Exact dimer ground states of a spin-(3/2, 3/2, ½) chain with one dimer and a lone spin per cell

Each cell n ∈ ℤ has spins aₙ, bₙ and cₙ of lengths 3/2, 3/2 and ½ (ħ = 1), in that order. With Tₙ = aₙ + bₙ,

H = D + λV, D = Σₙ 0.5 Tₙ², V = Σₙ [bₙ·Tₙ₊₁ + 2 cₙ·Tₙ₊₁ + cₙ₊₁·Tₙ].

Singlets on these dimers have energy 0. Bracket the range −λ₋ ≤ λ ≤ λ₊ in which no state is lower.

Bounds are rounded outwards (lower ones down, upper ones up), but values after ≈ are rounded to the nearest. Percentages come from the printed bounds.

If C is a spin, or a sum of spins, outside a dimer of total spin T, and has length at most ℓ, then −r T²/2 ≤ C·T ≤ ℓ T²/2, with r = 1 for ℓ = ½ and ℓ + 1 otherwise, the triplet being the worst case. H ≥ 0 as long as each dimer's term in D pays for its terms in λV.

For λ > 0, the terms of V, grouped by dimer, obey (bₙ₋₁ + cₙ₋₁ + cₙ₊₁)·Tₙ + cₙ₋₁·Tₙ ≥ −(7/2 + 1) Tₙ²/2, so λ₊ ≥ 2/9.

Any state with ⟨λV⟩ < 0 wins once |λ| > ⟨D⟩/|⟨V⟩|. Trial states that gained little or nothing are left out. As a product state that repeats every two cells, couple c₁ + b₂ (spin 2) with a₂ to total spin ½, pointing down, so that ⟨c₁·a₂⟩ = −9/8, ⟨a₂·b₂⟩ = −27/8, ⟨cᶻ₁⟩ = −1/4, ⟨bᶻ₂⟩ = −3/4 and ⟨aᶻ₂⟩ = 1/2; likewise c₂ + b₃ with a₃, pointing up. Per cell this has ⟨D⟩ = 3/8 and ⟨V⟩ = −7/8, so λ₊ ≤ 3/7 ≈ 0.4286. The best state of a finite run, with singlets and unpolarized lone spins elsewhere, gives λ₊ ≤ 0.3662 on a₁…b₂ (total spin ½), 0.3177 on c₁…b₃ (0) and 0.3078 on c₁…c₃ (½). Matrix-product states of bond dimension χ give λ₊ ≤ 0.7466/2.5703 ≤ 0.2905 (χ = 8), 0.4874/1.8086 ≤ 0.2695 (χ = 16) and 0.4768/1.7740 ≤ 0.2688 (χ = 32). Sharing each term among its copies in a cluster, equally or optimally, gives these lower bounds on λ₊:

best cluster tried of each length | equal shares | optimized | short of 0.2688 by | time
a₁…c₂ | 0.172 | 0.208 | 23% | 0.1 s
c₁…c₃ | 0.215 | 0.224 | 17% | 0.3 s
b₁…c₃ | 0.197 | 0.244 | 9.2% | 4 s

So 0.244 ≤ λ₊ ≤ 0.2688. The lower bound comes from the row b₁…c₃, and the upper from the state with χ = 32, by separate certificates that are not printed.

For λ < 0, the terms of −V, grouped by dimer, obey −(bₙ₋₁ + cₙ₋₁ + cₙ₊₁)·Tₙ − cₙ₋₁·Tₙ ≥ −(5/2 + 1/2) Tₙ²/2, so λ₋ ≥ 1/3.

As a product state that repeats every cell, point a₁, b₁, c₁ up. Per cell this has ⟨D⟩ = 6 and ⟨V⟩ = 9, so λ₋ ≤ 2/3. Finite runs give λ₋ ≤ 0.5588 on a₁…b₂ (total spin 3/2), 0.5112 on c₁…b₃ (2) and 0.4841 on c₁…c₃ (5/2). Matrix-product states give λ₋ ≤ 1.4780/3.3886 ≤ 0.4362 (χ = 4), 0.8509/2.1959 ≤ 0.3875 (χ = 8), 0.6566/1.7332 ≤ 0.3789 (χ = 16) and 0.6562/1.7354 ≤ 0.3782 (χ = 32). Clusters give these lower bounds on λ₋:

best cluster tried of each length | equal shares | optimized | short of 0.3782 by | time
a₁…c₂ | 0.269 | 0.340 | 10% | 0.09 s
c₁…c₃ | 0.315 | 0.347 | 8.2% | 0.2 s
b₁…c₃ | 0.285 | 0.349 | 7.7% | 4 s

So 0.349 ≤ λ₋ ≤ 0.3782. The lower bound comes from the row b₁…c₃, and the upper from the state with χ = 32, by separate certificates that are not printed.